Smearing bounds for an electron gas

Point charges Z fill space on a rigid background of charge density −3/(4πr_s³), with Coulomb forces, in Hartree units. We bound the ground-state energy per particle, ε, at r_s = 1, 2, 40 and 100.

Species | Fixed share | Z | Principal masses | Statistics
A | 1 | 1 | 1, 1, 20 | Fermi, six flavours

Bounds are rounded outwards (lower ones down, upper ones up) unless marked "about". Gaps come from the printed numbers.

Following Lieb and Narnhofer, smear each charge over a radius R, with a share Q(y) of it within yR. By Newton's theorem that lowers the repulsion, and with the self-energies Z²α/R added the electrostatic energy is positive. Here α = (1 + ∫₀¹Q²/y² dy)/2. The background costs ZβR²/(2r_s³) more, with β = ∫₀¹y² dQ. The best R = r_s∛(Zα/β) bounds the potential energy by −cZ^(5/3)/r_s, where c = (3/2)∛(α²β).

(a) The density ∝ (1 + y)(1 − y)²/y² has Q = (12/5)y − (6/5)y² − (4/5)y³ + (3/5)y⁴, so Q²/y² = 144/25 − (144/25)y − (12/5)y² + (24/5)y³ − (4/5)y⁴ − (24/25)y⁵ + (9/25)y⁶. Then 2α = 1 + 144/25 − 72/25 − 4/5 + 6/5 − 4/25 − 4/25 + 9/175 = 702/175, and β = 4/5 − 3/5 − 12/25 + 2/5 = 3/25. So ∛(α/β) = 2.557 and c ≤ 1.1767.

(b) The density ∝ (1 + 3y)(1 − y⁴) has Q = (56/95)y³ + (126/95)y⁴ − (24/95)y⁷ − (63/95)y⁸, so Q²/y² = (3136/9025)y⁴ + (14112/9025)y⁵ + (15876/9025)y⁶ − (2688/9025)y⁸ − (13104/9025)y⁹ − (15876/9025)y¹⁰ + (576/9025)y¹² + (3024/9025)y¹³ + (3969/9025)y¹⁴. Then 2α = 1 + 3136/45125 + 2352/9025 + 2268/9025 − 896/27075 − 6552/45125 − 15876/99275 + 576/117325 + 216/9025 + 1323/45125 = 25192528/19358625, and β = 168/475 + 84/95 − 56/285 − 252/475 = 728/1425. So ∛(α/β) = 1.084 and c ≤ 0.9005.

(c) The density ∝ (1 + y)(1 − y²)/y has Q = (30/23)y² + (20/23)y³ − (15/23)y⁴ − (12/23)y⁵, so Q²/y² = (900/529)y² + (1200/529)y³ − (500/529)y⁴ − (1320/529)y⁵ − (255/529)y⁶ + (360/529)y⁷ + (144/529)y⁸. Then 2α = 1 + 300/529 + 300/529 − 100/529 − 220/529 − 255/3703 + 45/529 + 16/529 = 5835/3703, and β = 15/23 + 12/23 − 10/23 − 60/161 = 59/161. So ∛(α/β) = 1.291 and c ≤ 0.9157.

The uniform ball has α = β = 3/5 and c = 9/10, the best of these. Ideal Fermi seas, with the masses' geometric mean, bound the kinetic energy by about 0.195698/r_s². From above, fermions take the best of a Fermi sea, a polarized one and a polarized determinant of Gaussians on a bcc lattice.

r_s | 1 | 2 | 40 | 100
ε ≥, (a) | −0.9811 | −0.5395 | −0.02930 | −0.011748
ε ≥, (b) | −0.7049 | −0.4014 | −0.02240 | −0.008986
ε ≥, (c) | −0.7201 | −0.4090 | −0.02278 | −0.009138
ε ≥, uniform balls | −0.7044 | −0.4011 | −0.02238 | −0.008981
ε ≤ | −0.0704 (sea) | −0.0841 (sea) | −0.01749 (crystal) | −0.007717 (crystal)
best gap/(0.9/r_s) | 70% | 70% | 22% | 14%